Glauber dynamics of a lattice gas on the pyrochlore lattice

Every site of the pyrochlore lattice (each site has 6 neighbours) has a particle (●) or none (○). A configuration's weight has a factor 1/4 per bond with both ends occupied and 1/5 per particle. At rate 1 each site is redrawn given the rest. Bound the generator's least nonzero decay rate Δ, for all large periodic systems whose sides are multiples of 6 cells.

All bounds and ranges are rounded outwards (lower limits down, upper ones up). The percentage width comes from the printed bounds.

Dobrushin's bound. A one-site difference between two coupled copies heals at rate 1. It spreads to a neighbour no faster than its influence, the total variation by which it changes that neighbour's law. So Δ ≥ 1 − Σ influence. Throughout, outside neighbours are treated as independent, even if shared or adjacent, which only adds cases. A site's law, as one neighbour (the partner) changes, with one row for each value of its odds:
other neighbours | odds ●:○ without the partner | P(●) if the partner is ●, ○ | influence (decimals rounded up)
●●●●● | 1:5120 | 1/20481, 1/5121 | 0.00015
●●●●○ | 1:1280 | 1/5121, 1/1281 | 0.00059
●●●○○ | 1:320 | 1/1281, 1/321 | 0.0024
●●○○○ | 1:80 | 1/321, 1/81 | 80/8667
●○○○○ | 1:20 | 1/81, 1/21 | 20/567
○○○○○ | 1:5 | 1/21, 1/6 | 5/42
Here 1 − (6·5/42) gives Δ ≥ 2/7.

Pairs. Minus the generator is a sum H of projectors hₓ = 1 − (conditional average over site x), which commute unless adjacent, so H² ≥ H + Σ{h,h′} over bonds. Also {h,h′} ≥ −c(h + h′), with c the two sites' maximal correlation given the rest. The largest distinct values:
their odds without each other | joint weights | c²
1:5, 1:5 | [[1,20], [20,100]] | 300²/(21·120·21·120) = 25/1764
So the largest c equals the largest influence, and this gains nothing on Dobrushin.

The coefficient of h may depend on the other sites, which h leaves alone. An exact check shows {h,h′} + ah + a′h′ ≥ 0 with these a, listed by the site's odds without its partner, for partner ●, ○:
1:5120 → −0.14, 3.96; 1:1280 → −0.77, 0.12; 1:320 → 0.09, 0.01; 1:80 → 0.2, 0.01; 1:20 → 0.29, 0.04; 1:5 → 0.45, 0.11
Over its bonds, a site's a add up to −6·0.14 = −0.84 amid ●●●●●●; 3.96 − 5·0.77 = 0.11 amid ●●●●●○; 2·0.12 + 4·0.09 = 0.6 amid ●●●●○○; 3·0.01 + 3·0.2 = 0.63 amid ●●●○○○; 4·0.01 + 2·0.29 = 0.62 amid ●●○○○○; 5·0.04 + 0.45 = 0.65 amid ●○○○○○; 6·0.11 = 0.66 amid ○○○○○○. The largest possible sum is 0.66, so Δ ≥ 0.34.

Clusters. A semidefinite program shares the products in H² among the bonds and the connected sets of k sites, so that each set's Σb{h,h′} + Σah is ≥ 0 for every boundary. Then Δ ≥ 1 − Σa, summed over the sets that contain a site.
k | shapes | boundary cases | Δ ≥ (each a constant) | Δ ≥ (each a depends on the neighbours) | unknowns in the latter | seconds
2 | 1 | 21 | 0.285 | 0.396 | 12 | 0.03
3 | 2 | 161 | 0.642 | 0.667 | 57 | 0.4
4 | 3 | 881 | 0.761 | 0.770 | 125 | 12
Without the positive products of non-neighbours, k = 4 gives 0.770.

Upper bound. Δ ≤ ⟨H²⟩/⟨H⟩ for any test function. Take Σεₓuₓ, with u = 1, 0 on ●, ○ and ε having phases in multiples of π/3 whose differences have mean cosine −1/3 (averaging over the pattern's symmetric images gives every such bond that mean). With dₓ = hₓuₓ, the ratio is 1 + 2Σ_bonds Re(ε*ε′)⟨dd′⟩/Σ_sites |ε|²⟨d²⟩. Each average lies between its extremes over all boundary conditions of a surrounding patch:
patch | ⟨d²⟩ | ⟨dd′⟩ | Δ ≤
10 sites (0.01 s) | 0.078 to 0.128 | 0.0064 to 0.0147 | 0.900
14 sites (0.02 s) | 0.078 to 0.119 | 0.0064 to 0.0134 | 0.893
20 sites (0.5 s) | 0.078 to 0.104 | 0.0065 to 0.0114 | 0.875
Per cell, the last is 1 + (−8·0.0065)/(4·0.104). So 0.770 ≤ Δ ≤ 0.875, a width of 12% of the upper bound.